Lower bounds from smaller clusters, for charges (+3, −2, −2, +2) of masses (5, 5, 5, 1) in a plane

Four point charges move in a continuous plane, with H = Σ pᵢ²/2mᵢ + Σᵢ<ⱼ qᵢqⱼ/rᵢⱼ and ħ = 1. Particles 1 to 4 have charges +3, −2, −2, +2 and masses 5, 5, 5, 1. E is the bottom of the spectrum, at zero total momentum, with identical particles symmetric in space. Labels such as 12 name groups of particles. Bound E by splitting H.

Bounds are rounded outwards (lower ones down, upper ones up). Gaps, and percentages of them, come from the printed numbers.

If H is split into pieces, E is at least the sum of their ground energies. An attraction −g/r with kinetic energy νk²/2, where the momentum k is conjugate to the separation, has the ground energy −2g²/ν. An isolated pair has ν = 1/mᵢ + 1/mⱼ:
attracting pairs | g | ν | energy alone
12, 13 | 6 | 0.4 | −180
24, 34 | 4 | 1.2 | −80/3

Drop the repulsions (14, 23) and divide each particle's kinetic energy equally among its attractions. Rounded down, the pairs get ν₁₂ = ν₁₃ = 0.2; ν₂₄ = ν₃₄ = 0.6, so E ≥ −2[2 × 36/0.2 + 2 × 16/0.6] ≥ −826.67. Better, particle 1 gives 0.5 to 12 and 0.5 to 13; 2 gives all to 12; 3 gives all to 13; 4 gives 0.5 to 24 and 0.5 to 34. Then ν₁₂ = ν₁₃ = 0.3; ν₂₄ = ν₃₄ = 0.5, and E ≥ −2[2 × 36/0.3 + 2 × 16/0.5] = −608.00.

At zero total momentum p₁ can be eliminated, and any combination Σcₙpₙ with cⱼ − cᵢ = 1 (and c₁ = 0) is conjugate to the separation of i and j. A semidefinite program picks
k₁₂ = p₂ + 0.277p₃ + 0.486p₄, ν₁₂ = 0.366
k₁₃ = 0.277p₂ + p₃ + 0.486p₄, ν₁₃ = 0.366
k₂₄ = −0.083p₂ + 0.033p₃ + 0.917p₄, ν₂₄ = 0.61
k₃₄ = 0.033p₂ − 0.083p₃ + 0.917p₄, ν₃₄ = 0.61
To three decimals, Σνk² is 0.399p₂² + 0.399p₃² + 1.199p₄² + 0.399p₂·p₃ + 0.398p₂·p₄ + 0.398p₃·p₄, and twice the kinetic energy is 0.4p₂² + 0.4p₃² + 1.2p₄² + 0.4p₂·p₃ + 0.4p₂·p₄ + 0.4p₃·p₄. Unrounded, the latter minus the former is positive semidefinite. So E ≥ −2[2 × 36/0.366 + 2 × 16/0.61] ≥ −498.37.

A triple can also keep part of a repulsion. Each takes a positive part of the kinetic form, which fixes its three ν (rounded here, with their shares of the isolated values; the rest of each is spent in triples that lack that pair). Its energy is at least inf (hφ)/φ for its Hamiltonian h and any φ > 0 (Barta). Here log φ is a polynomial of 255 terms in compactified distances, and Bernstein expansions verify the infimum. With optimized shares:
123: potential −4.56/r₁₂ − 4.56/r₁₃ + 4/r₂₃, with ν₁₂ = 0.2933 (73%), ν₁₃ = 0.2933 (73%), ν₂₃ = 0.2150 (54%). Its pair 12 alone would have −141.8, and the triple is above −173.456.
124 (and likewise 134): potential −1.44/r₁₂ − 4/r₂₄ + 3/r₁₄, with ν₁₂ = 0.1057 (26%), ν₂₄ = 0.7056 (59%), ν₁₄ = 0.4586 (38%). Its pair 24 alone would have −45.35, and the triple is above −45.874.
No attraction goes to 234. So E ≥ −173.456 − 2 × 45.874 ≥ −265.21.

From above, 200 correlated Gaussians give E ≤ −253.68, in ball arithmetic. Relative to that energy:
pieces | E ≥ | gap | seconds
pairs, equal shares | −826.67 | 226% | –
pairs, tuned shares | −608.00 | 140% | –
pairs, mixed momenta | −498.37 | 96% | 0.02
triples | −265.21 | 4.5% | 72
Thus −265.21 ≤ E ≤ −253.68, from the row for triples. Triples close 95% of the gap that pairs leave.

The rest is uncertified. The triples' own trial energies add up to −262.45, so up to about 24% of their gap comes from bounding them, and the rest from the splitting. With the repulsions dropped, the best triples would give about −484. In the Gaussian state the repulsion is 45.3 (14) and 99.2 (23), or 59% of the pairs' gap of 244.69. Each triple's mean in that state exceeds its bound. The last column is the loss, relative to |E|, of the best splitting without that triple and its copies.
triple | mean | excess, over all copies | loss without it
123 | −169.986 | 3.470 | 50%
124 (×2) | −41.850 | 8.048 | 30%

The relaxations' optimal ⟨1/r⟩, beside the Gaussian state's:
pairs | coupling | pairs' optimum | triples' optimum | Gaussians
12, 13 | −6 | 65.6 | 47 | 48.8
14 | +6 | dropped | 8.0 | 7.55
23 | +4 | dropped | 22 | 24.8
24, 34 | −4 | 26.2 | 12 | 8.36